Two-dimensional H₂⁺ at a bond length of 0.4 in an elliptical cavity, odd in z: a lower bound from the local energy, built term by term

An electron moves in the xz plane around two fixed nuclei on the z axis: A, of charge 1, at z = −0.2, and B, of charge 1, at z = 0.2. Its distances are a from A and b from B. A hard wall confines it to a + b ≤ 2. E is the lowest level that is odd in z. In atomic units, without the constant Coulomb energy between A and B,
  H = −∇²/2 + V, with V = −1/a − 1/b.
A large variational calculation gives E ≈ 1.71924 (computed). The task is to prove a lower bound without a basis set.

The configurations are |a − b| ≤ 0.4 ≤ a + b ≤ 2. Let c = (a² + b² − 0.16)/(2ab), the cosine of the angle between the directions to A and B. Also z = (a² − b²)/0.8. The lowest state is unique and has no nodes beyond those that its symmetry forces, so it is χ times a function of a and b that is symmetric in a and b, where χ = z. As ∇²χ = 0, ∇²(χf) = χΔf, where Δf = ∇²f + 2∇χ·∇f/χ. Then
  |∇a|² = 1, |∇b|² = 1, ∇a·∇b = c, Δa = 2/(5az) + 3/a, Δb = 3/b − 2/(5bz).

The local energy of φ = χ exp(−S) is
  W = Hφ/φ = V + ΔS/2 − |∇S|²/2.
For any state ψ of this form, integration by parts gives ⟨ψ|H − W|ψ⟩ = ∫|∇ψ − ψ∇φ/φ|²/2 ≥ 0, so E ≥ inf W (Barta's inequality). Here S must be finite inside the region. It may have cusps, but no kink across a line, which would add a delta function to W. W is concave in the coefficients of S, so optimizing them is a convex problem with one constraint for each configuration, and only a few constraints are active. Adding a multiple of f to S changes W at the rate Δf/2 − ∇S·∇f. It can raise the best bound by at most its coefficient times the sum of these rates, weighted by the active constraints' Lagrange multipliers. Limits are for ε → 0⁺. Where W diverges, the constraint is that its leading coefficient is not negative, and the rates are those of that coefficient. The rates use the printed coefficients. Multipliers and optimized values are only computed. The multipliers add up to 1, apart from those where W diverges, and negligible ones are left out. “Proved” means that W ≥ the bound, with its denominators cleared, was verified rigorously for all configurations by Bernstein subdivision. Proved bounds are rounded down, and the gaps and their percentages come from the bounds and E as printed.

Start with S = α(a + b) + β ln(2 − a − b), for which
  W = α/(5az) − α/(5bz) + (3α − 2)/(2a) + (3α − 2)/(2b) − β/(5az(2 − a − b)) + β/(5bz(2 − a − b)) − 3β/(2a(2 − a − b)) − 3β/(2b(2 − a − b)) − β/(2 − a − b)² − βc/(2 − a − b)² − (α − β/(2 − a − b))² − c(α − β/(2 − a − b))².
With β = −0.3 and α = 1.82, E ≥ −2.4 is proved, which leaves a gap of 4.1 to the computed E.
At the optimum, the active constraints are:
  (1) a = 0.98, b = 0.58 (on the axis, on the side of B): multiplier 1
  (2) a = 0.4 + ε, b = ε (at B): εW → α/2 − 5β/16 − 1, multiplier 12
Constraint (1) lies on a = 0.4 + b, where
  W = (3α − 2)/(2b) − α/(b(1 + 5b)) + 5α/((1 + 5b)(2 + 5b)) − 25β/(2(1 + 5b)(2 + 5b)(4 − 5b)) + 5β/(2b(1 + 5b)(4 − 5b)) + 5(3α − 2)/(2(2 + 5b)) − 75β/(4(2 + 5b)(4 − 5b)) − 15β/(4b(4 − 5b)) − 25β/(2(4 − 5b)²) − (2α − 5β/(4 − 5b))²/2.

Each new term comes from a scan of simple ones, with constants sized from the variational wave function. Every candidate in turn is added, with all the coefficients roughly optimized, and one is picked by how much of the gap it closes, with a penalty for a long Δf. The other candidates shown are sampled afterwards, favouring those that gain, but leaving out any that beat it or nearly tie. Pairs of the candidates shown are tried too, though some may be skipped. A pair is kept only if it looks clearly better than those tried that include the term picked and have no tiny coefficient. The search also tries dropping a term that it added earlier, or changing any constant in it. These tries are reported only when they are adopted.

Round 1. About 40 candidates are tried for a term γf, including these:
  f = ab, Δf = −2a/(5bz) + 2b/(5az) + 3a/b + 3b/a + 2c.
  f = 1/(a + b), Δf = −1/(ab(a + b)).
  f = ln(a + b), Δf = 2/(5az(a + b)) − 2/(5bz(a + b)) + 3/(a(a + b)) + 3/(b(a + b)) − 2(1 + c)/(a + b)².
  f = a²/(2 + a) + b²/(2 + b), Δf = 4/(5z(2 + a)) + 8/(2 + a) − 2a/(5z(2 + a)²) − 7a/(2 + a)² + 2a²/(2 + a)³ − 4/(5z(2 + b)) + 8/(2 + b) + 2b/(5z(2 + b)²) − 7b/(2 + b)² + 2b²/(2 + b)³.
With all the coefficients optimized again:
  f | rates at (1), (2) | weighted sum | best γ | bound
  ab | −3.7, 0.2 | −1.3 | −1.7 | −1.1
  1/(a + b) | 3.5, −3.1 | −34 | −0.18 | 1.2
  ln(a + b) | −4.7, 1.3 | 11 | 0.52 | 1.0
  a²/(2 + a) + b²/(2 + b) | −2.5, 0 | −2.5 | −0.41 | −1.3
Keep 1/(a + b), so that S = α(a + b) + β ln(2 − a − b) + γ/(a + b).
With γ = −0.18, β = −1 and α = 0.63, E ≥ 1.18 is proved, which leaves a gap of 0.54.
At the optimum, the active constraints are:
  (1) a = 0.67, b = 0.67 (in the midplane): multiplier 0.52
  (2) a = 0.25, b = 0.25 (in the midplane): multiplier 0.48
  (3) a = 1 − ε, b = 1 − ε (at the wall, in the midplane): ε²W → −0.48β² − 0.48β, multiplier 1.3

Round 2. About 35 candidates are tried for a term δf, including these:
  f = ab/(a + b), Δf = −(8 − 75a² + 75ab − 75b²)/(25ab(a + b)).
  f = ln(0.2 + ab), Δf = −2(6 − 50a² + 20ab − 50b² − 125a³b − 125ab³)/(5ab(1 + 5ab)²).
  f = (a − b)⁴, Δf = 8(2 − 15a² + 30ab − 15b²)(a − b)²/(5ab).
  f = ab/(1 + ab), Δf = −4(3 − 25a² + ab − 25b²)/(25ab(1 + ab)³).
  f = ln(0.5 + a) + ln(0.5 + b), Δf = 2/(5az(0.5 + a)) + 3/(a(0.5 + a)) − 1/(0.5 + a)² − 2/(5bz(0.5 + b)) + 3/(b(0.5 + b)) − 1/(0.5 + b)².
One more from the sample is left out, because its weighted sum of rates is unreliable.
With all the coefficients optimized again:
  f | rates at (1), (2), (3) | weighted sum | best δ | bound
  ab/(a + b) | −1.2, −2.8, 0 | −2.0 | −0.17 | 1.48
  ln(0.2 + ab) | −5.0, −2.8, 0 | −3.9 | −0.088 | 1.51
  (a − b)⁴ | 0, 0, 0 | 0 | no gain (meaning under about 1% of what is left to gain)
  ab/(1 + ab) | −1.5, −0.58, 0 | −1.1 | −0.57 | 1.56
  ln(0.5 + a) + ln(0.5 + b) | −4.3, 1.2, 0 | −1.7 | −0.20 | 1.47
Keep ab/(1 + ab), so that S = α(a + b) + β ln(2 − a − b) + γ/(a + b) + δab/(1 + ab).
With δ = −0.6, γ = −0.136, β = −1 and α = 0.8, E ≥ 1.557 is proved, which leaves a gap of 0.16.
At the optimum, the active constraints are:
  (1) a = 0.58, b = 0.58 (in the midplane): multiplier 0.89
  (2) a = 0.437, b = 0.037 (on the axis, on the side of B): multiplier 0.11
  (3) a = 1 − ε, b = 1 − ε (at the wall, in the midplane): ε²W → −0.48β² − 0.48β, multiplier 2.9

Round 3. About 35 candidates are tried for a term ηf, including these:
  f = a²/(0.2 + a) + b²/(0.2 + b), Δf = 4/(5z(0.2 + a)) + 8/(0.2 + a) − 2a/(5z(0.2 + a)²) − 7a/(0.2 + a)² + 2a²/(0.2 + a)³ − 4/(5z(0.2 + b)) + 8/(0.2 + b) + 2b/(5z(0.2 + b)²) − 7b/(0.2 + b)² + 2b²/(0.2 + b)³.
  f = ab.
  f = ab/(0.1 + ab), Δf = −8(3 − 25a² + 10ab − 25b²)/(5ab(1 + 10ab)³).
  f = b/(0.5 + a) + a/(0.5 + b).
  f = ln(0.2 + a² + b²), Δf = 8(12 + 25a² + 25b²)/(1 + 5a² + 5b²)².
  f = a/(0.2 + a) + b/(0.2 + b), Δf = 2/(5az(0.2 + a)) + 3/(a(0.2 + a)) − 2/(5z(0.2 + a)²) − 5/(0.2 + a)² + 2a/(0.2 + a)³ − 2/(5bz(0.2 + b)) + 3/(b(0.2 + b)) + 2/(5z(0.2 + b)²) − 5/(0.2 + b)² + 2b/(0.2 + b)³.
  f = ab/(0.2 + ab), Δf = −4(3 − 25a² + 5ab − 25b²)/(5ab(1 + 5ab)³).
With all the coefficients optimized again:
  f | rates at (1), (2), (3) | weighted sum | best η | bound
  a²/(0.2 + a) + b²/(0.2 + b) | −1.6, 8.5, 0 | −0.49 | −0.14 | 1.616
  ab | −0.59, 7.1, 0 | 0.26 | 0.12 | 1.588
  ab/(0.1 + ab) | −1.7, 38, 0 | 2.7 | 0.021 | 1.603
  b/(0.5 + a) + a/(0.5 + b) | −0.58, −5.2, 0 | −1.1 | −0.10 | 1.659
  ln(0.2 + a² + b²) | −2.8, 8.2, 0 | −1.6 | −0.054 | 1.638
  a/(0.2 + a) + b/(0.2 + b) | −1.7, 34, 0 | 2.2 | 0.027 | 1.616
  ab/(0.2 + ab) | −1.9, 26, 0 | 1.2 | 0.035 | 1.580
Keep b/(0.5 + a) + a/(0.5 + b), so that S = α(a + b) + β ln(2 − a − b) + γ/(a + b) + δab/(1 + ab) + η(b/(0.5 + a) + a/(0.5 + b)).
With η = −0.1, δ = −1.04, γ = −0.121, β = −1 and α = 0.9955, E ≥ 1.657 is proved, which leaves a gap of 0.062.

So far, S = 0.9955(a + b) − ln(2 − a − b) − 0.121/(a + b) − 1.04ab/(1 + ab) − 0.1(b/(0.5 + a) + a/(0.5 + b))
gives E ≥ 1.657. The gap is 1.5% of the first one. Optimized, all the terms give 1.659, and leaving out one that was added earlier would give:
  without 1/(a + b): 0.32
  without ab/(1 + ab): 1.48

The search went further. Those steps are left out, as each gained little or was not proved, but they did lead to a better bound. The best one proved is E ≥ 1.677, which leaves a gap of 0.042, and comes from
  S = 0.8646(a + b) − 0.9978 ln(2 − a − b) − 0.132/(a + b) − 0.753ab/(1 + ab) − 0.08(b/(0.5 + a) + a/(0.5 + b)) + 0.006 ln(0.1 + (a − b)²) − 0.03 ln(2.3 − a − b) + 0.05(a − b)⁴.